First hole band in a continuum model of WSe₂/MoS₂ at 0°

Take a moiré period of 8.3 nm and a mass of 0.43 mₑ, rounded so that a wave p = (h, j), in reciprocal vectors 60° apart, costs 68|p|² = 68(h² + hj + j²) meV. Summing over g = (1, 0), (−1, 1), (0, −1), and with illustrative couplings, one valley's holes see −10 Σ cos(g·r + 140°). K is (1/3, 1/3). With bands E₁(k) ≤ E₂(k) ≤ …, bound the first one's width W and the gap Δ = min E₂ − max E₁.

Bounds not marked as approximate are rounded outwards (lower ones down, upper ones up), scaled squared distances up and margins down. Percentages and bounds on W and Δ come from the printed numbers.

The potential is at least −28.2, so H ≥ 68|p|² − 28.2. Using that on the waves beyond a cutoff, in the Schur complement, gives a lower matrix to set against Ritz's. At Γ and ±K, combine each wave with its turns by 120°, which takes (1, 0) to (−1, 1), and by 240°, weighted by 1, ωᵐ and ω²ᵐ, with ω = exp(2πi/3). H conserves this rotation index m, and the waves with |p|² ≤ 1/3 give these small matrices:

k | m | diagonal entry | lowest level ≤ | with more waves
Γ | 0 | 0 | 0 | [−2.4, −2.3]
Γ | 1 | – | – | [62.4, 62.5]
Γ | 2 | – | – | [62.4, 62.5]
K | 0 | 68/3 − 10 cos 140° ≈ 30.33 | 30.4 | [28.9, 29.0]
K | 1 | 68/3 − 10 cos 260° ≈ 24.403 | 24.5 | [23.9, 24.0]
K | 2 | 68/3 − 10 cos 20° ≈ 13.27 | 13.3 | [11.7, 11.8]

Time reversal gives −K the levels of K, with m = 1 and 2 exchanged. In the whole zone |k| ≤ 1/√3, and one lower matrix serves for all levels below 61 if the omitted waves lie higher:

waves | omitted waves at least | upper − lower for E₁ and E₂ at the corners
13 | 68(√4 − 1/√3)² − 28.2 ≈ 109 | up to about 0.62
19 | 68(√7 − 1/√3)² − 28.2 ≈ 263 | up to about 0.0027

The symmetry k → −k, the rotations and a mirror with complex conjugation leave 1/12 of the zone, a triangle with corners Γ = (0, 0), M = (1/2, 0) and K = (1/3, 1/3). Cut it into cells, and let μ ≤ E₁ be the lower matrix's least eigenvalue. For any point c, μ − 68|k − c|² is concave in k, so its least value at the corners bounds the whole cell. With rounded entries, four triangles give E₁ ≥ −2.5:

corners | μ there | c | 68 × squared distance to c | least difference
Γ, (1/4, 0), (1/12, 1/12) | −2.4, 1.5, −1.1 | (0.01, 0) | 0.1, 4.0, 1.3 | −2.5
(1/12, 1/12), (1/4, 0), (1/6, 1/6) | −1.1, 1.5, 2.7 | (1/12, 1/12) | 0, 1.5, 1.5 | −1.1
(1/6, 1/6), M, K | 2.7, 9.2, 11.7 | (1/6, 1/6) | 0, 5.7, 5.7 | 2.7
(1/4, 0), M, (1/6, 1/6) | 1.5, 9.2, 2.7 | (0.24, 0.01) | 0.1, 4.5, 1.3 | 1.4

From above, freeze each cell's lowest state at its centre. Its energy is convex in k, so the corners prove E₁ ≤ 14.7:

corners | frozen state's energy there
Γ, M, (1/6, 1/6) | −1.7, 13.3, 2.9
(1/6, 1/6), (1/3, 1/12), (1/4, 1/4) | 3.0, 6.4, 8.7
(1/4, 1/4), (1/3, 1/12), K | 8.6, 7.1, 14.7
(1/3, 1/12), M, K | 7.7, 10.2, 14.4

E₂ is bounded from below like E₁, after adding to the lower matrix a large multiple of the projector on the centre's lowest state, which has rank one. Conversely, E₁ ≤ −2.352 at Γ, E₁ ≥ 11.728 at K and E₂ ≤ 20.689 at M, so Δ ≤ 8.961 and W ≥ 14.080. The slack is the distance to that, as a share of it. Now bisect the worst cell repeatedly, each half keeping its parent's bound if that is better. Here the corner values and distances aren't rounded.

triangles, at most | min E₁ ≥ | max E₁ ≤ | min E₂ ≥ | W ≤ | slack | time
4 | −2.4 | 14.7 | 18.2 | 17.1 | 21% | 68 ms
16 | −2.37 | 11.94 | 20.64 | 14.31 | 1.6% | 0.2 s
64 | −2.362 | 11.731 | 20.687 | 14.093 | 0.092% | 0.9 s

So 14.080 ≤ W ≤ 14.093 and 8.956 ≤ Δ ≤ 8.961 meV. The band is isolated, with Δ/W ≥ 0.63, and has m = 0, 2 and 1 at Γ, K and −K.

As the amplitude varies from its 10 meV, these are the lowest state's m and the least margin by which it lies below the next:

amplitude | Γ | K | −K
2 | 0, by 66 | 2, by 2.2 | 1, by 2.2
6 | 0, by 63 | 2, by 7.0 | 1, by 7.0
20 | 0, by 63 | 2, by 25 | 1, by 25
60 | 0, by 89 | 2, by 79 | 1, by 79